Bosons with frustrated hopping on the pyrochlore lattice at filling 1/4

Each site of the infinite pyrochlore lattice (corner-sharing tetrahedra) holds any number of bosons, n = b†b. A site has 6 neighbours.
H = Σ_⟨ij⟩ K_ij + Σ u_i, with K_ij = b_i†b_j + h.c. and u = 20n(n − 1).
Bound e, the lowest energy per site at mean density ⟨n⟩ = 1/4.

Bounds and percentage ranges are rounded outwards (lower ends down, upper ends up), and the tail's coefficients down. Gaps and other percentages come from the printed numbers.

Anderson's bound writes H as a sum of overlapping cluster Hamiltonians h, each at least its lowest level. A chemical potential handles the density: replacing u by v = u + 6n shifts e by 1.5. Each h conserves N = Σ n, so small N can be diagonalized (levels at or near the minimum are rounded down, to certified floors). For the tail of large N, h is bounded by a sum of one-site floors, since ±K_ij ≤ n_i + n_j.
A bond has h = K₁₂ + (1/6)(v₁ + v₂). On |0, 2⟩, |1, 1⟩, |2, 0⟩ it is [26/3, √2, 0; √2, 2, √2; 0, √2, 26/3]. For N = 0…2 the lowest levels are 0, −0.0001, 1.446. For whole n the floor is (10/3)n² − (10/3)n ≥ 0 on each end, so h ≥ 0 for all N. So e ≥ −1.5 + 3 × (−0.0001) ≥ −1.501.

For the star of bonds around a site, let h be 0.51u + 2.25n at the centre, plus the mean of 0.49u + 2.13n + 3K over its 6 neighbours. For N = 0…7 the lowest levels are 0, −0.246, −0.2465, −0.087, 0.211, 0.657, 1.298, 2.947. For whole n the floor is 10.2n² − 10.95n ≥ 3n − 3.75 on the centre and (49/30)n² − 1.7784n ≥ 3n − 3.1451 on each of 6 tips, so h ≥ 3N − 22.6206, which is at least 1.3794 from N = 8 on. The stars add up to H with u replaced by u + 4.38n, so e ≥ −1.095 − 0.2465 ≥ −1.342.

Trial states bound e from above. The best Gutzwiller product of one-site states that was found has probabilities P(0), P(1), … ≈ 0.750, 0.250, <0.001, … with |⟨b⟩| = 0.44; its phases are optimized over a 4-site cell. From its unrounded amplitudes, on-site energy 0.009 and hopping −0.393 give e ≤ −0.384. Products of clusters of 2 sites, holding 1/6 of the bonds, give −0.406. Those of 3 sites, holding 1/3 of the bonds, give −0.411. Those of 4 sites, holding 1/2 of the bonds, give −0.417.

In the table, a cluster's bonds first have equal weights within a class, each with its share of its ends. Then each u, n and bond gets its own weight. The chemical potential is optimized for every entry. Sectors up to the listed N are certified one by one. A star's rim is the bonds among its tips. A 4-clique is four mutually bonded sites. Gaps from the reweighted bounds to −0.417 are relative to T = 0.422, the size of the hopping energy in the cluster product.
clusters | sites | N ≤ | states in the largest sector | e ≥ (equal) | e ≥ (reweighted) | gap | seconds
bonds | 2 | 24 | 25 | −1.501 | −1.501 | 257% | 0.1
pairs of adjacent bonds | 3 | 4 | 15 | −1.501 | −1.501 | 257% | 0.07
triangles | 3 | 4 | 15 | −0.751 | −0.751 | 79% | 0.04
4-cliques | 4 | 5 | 56 | −0.501 | −0.501 | 20% | 0.06
stars | 7 | 7 | 1716 | −1.342 | −1.342 | 219% | 3
stars with their rims | 7 | 7 | 1716 | −0.501 | −0.501 | 20% | 4

At the optimum the 4-site cluster has N = 0, 1 and 2 with weights 0.34, 0.32 and 0.34, and P(n) ≈ 0.750, 0.250, <0.001, …, against 0.750, 0.250, <0.001, … in the cluster product. Thus −0.501 ≤ e ≤ −0.417, and the Gutzwiller bound is too high by 7.8% to 28% of T.

With the hopping scaled by s, using reweighted 4-cliques:
s | e ≥ | Gutzwiller e ≤ | its largest |⟨b⟩|
1/4 | −0.126 | −0.094 | 0.44
1/2 | −0.251 | −0.189 | 0.44
3/4 | −0.376 | −0.286 | 0.44
5/4 | −0.626 | −0.482 | 0.45
3/2 | −0.751 | −0.582 | 0.45
2 | −1.001 | −0.784 | 0.45
As e is concave in s, the true hopping energy at s = 1 is at least (−1.001 + 0.417)/1 = −0.584 and at most (−0.417 + 0.126)/0.75 = −0.388.